The occupation of 2b₂g in tetrafluoroethylene from density matrices under an energy cap

Tetrafluoroethylene, C₂F₄, has the SMILES FC(F)=C(F)F, whose order numbers its heavy atoms. It is held planar, with these (y, z) in Å and their images under y → −y and z → −z: F1 (1.11, 1.39), C2 (0, 0.66). Ĥ is the Coulomb Hamiltonian of 8 electrons (40 more are frozen) in 8 orbitals: 4b₂u² 4b₃g² 6ag² 2b₃u² of Hartree–Fock (RHF) in cc-pVDZ, and the lowest 4 of the 6 virtual combinations closest to the STO-3G space. Its rounded integrals define a finite-basis problem, not the continuum one. Energies are in mEh, with totals counted from E(RHF) = −473.439 Eh. The Fock levels are 4b₂u −690, 4b₃g −676, 6ag −673, 2b₃u −406, 2b₂g 228, 5b₂u 353, 6b₁u 414 and 7ag 480. Percentages are uncertified weights of vectors in excitations i → a of the RHF determinant (only the largest are listed).

ψ is the lowest of 258 ¹Ag states (in D₂h), and A is the occupation of 2b₂g, the number of electrons in that orbital. Operators are projected on these states. Enclose ⟨A⟩ in ψ by semidefinite programs over the 196 elements of the one- and two-electron density matrices, given the electron number N, the spin S and an upper bound U on the energy. Bounds are rounded outwards. Widths are taken from the printed bounds; other table entries, intermediate steps and diagnostics use unrounded values.

The one-electron matrix of A has the rounded eigenvalues 0 (×7), 1. Filling the unrounded ones from either end with 4 pairs gives A₋ = 0 ≤ A ≤ A₊ = 2. Every state has ⟨O†O⟩ ≥ 0 for O ~ aa (D), a†a† (Q) and a†a (G), and ⟨O†O + OO†⟩ ≥ 0 for aaa (T1) and a†aa (T2). For O ~ a†a that keep its spin and spatial symmetry, the eigenstate ψ also obeys 2 Brillouin equations ⟨[Ĥ, O]⟩ = 0 (B) and, being the lowest, stability, ⟨[O†, [Ĥ, O]]⟩ ≥ 0 (St). So ⟨A⟩ lies between the extremes of A over all density matrices that pass these tests and have ⟨Ĥ⟩ ≤ U; no gap is needed. With U = −28.90, from full CI, verified dual solutions give these intervals, whose widths are in units of 0.0606, the distance from RHF's 0 to the uncertified true 0.0606:
conditions | largest block | seconds | energy ≥ | ⟨A⟩ | width
D and occupations ≤ 2 | 10 | 0.12 | −2043 | [A₋, A₊] | 33
DQ | 10 | 0.19 | −101 | [A₋, 0.67] | 11
DQG | 12 | 0.40 | −31.1 | [0.029, 0.106] | 1.3
DQG + B | 12 | 0.37 | −31.1 | [0.029, 0.106] | 1.3
DQG + T1 + T2 | 74 | 4.8 | −28.940 | [0.055, 0.066] | 0.18
DQG + T1 + T2 + B | 74 | 4.9 | −28.940 | [0.055, 0.066] | 0.18

B removes under 3% of the DQG width. It cannot raise the energy bound, since the relaxed set is closed under orbital rotations. T1 and T2 take the distance from that bound to U from 2.2 to 0.04, for which a square-root law predicts a width of 0.077×√(0.04/2.2) ≈ 0.010; it is 0.011. Keeping occupations between 0 and 2, DQG + B gives [0.01, 0.15] without D, [0.024, 0.115] without Q and [A₋, 0.67] without G.

On states of this N and S, with the squares O†O sorted by O's spin, the DQG certificates read, with rounded multipliers, A − 0.029 ⪰ 0.00609(U − Ĥ) + squares, whose mean in ψ includes 53% from singlet G, 17% from singlet Q and 16% from triplet G; and 0.106 − A ⪰ 0.0114(U − Ĥ) + squares, whose mean in ψ includes 56% from singlet G, 18% from triplet G and 11% from singlet D. DQG's extreme one-electron density matrices (uncertified) differ most in:
element | of A | at the minimum | in ψ | at the maximum
2b₂g | 1 | 0.030 | 0.061 | 0.105
2b₃u | 0 | 1.969 | 1.938 | 1.895
6ag–7ag | 0 | 0.021 | 0.017 | 0.022
4b₂u–5b₂u | 0 | 0.019 | 0.015 | 0.019
The minimum has a violated doublet T2 condition, led by a†(2b₃u) a(5b₂u) a(6ag). The maximum has a violated doublet T2 condition, led by a†(2b₃u) a(2b₃u) a(2b₂g).

Looser caps give these intervals, beside the extremes over genuine states under the same cap:
cap U | all ¹Ag states (uncertified) | DQG | DQG + B | DQG + B + St
none | – | [A₋, A₊] | [A₋, A₊] | [A₋, A₊]
0 (RHF) | [0.00, 0.27] | [A₋, 0.29] | [A₋, 0.29] | [A₋, 0.29]
−28.6 (CISD) | [0.047, 0.076] | [0.028, 0.109] | [0.028, 0.109] | [0.028, 0.109]
−28.90 (full CI) | [0.0593, 0.0620] | [0.029, 0.106] | [0.029, 0.106] | [0.029, 0.106]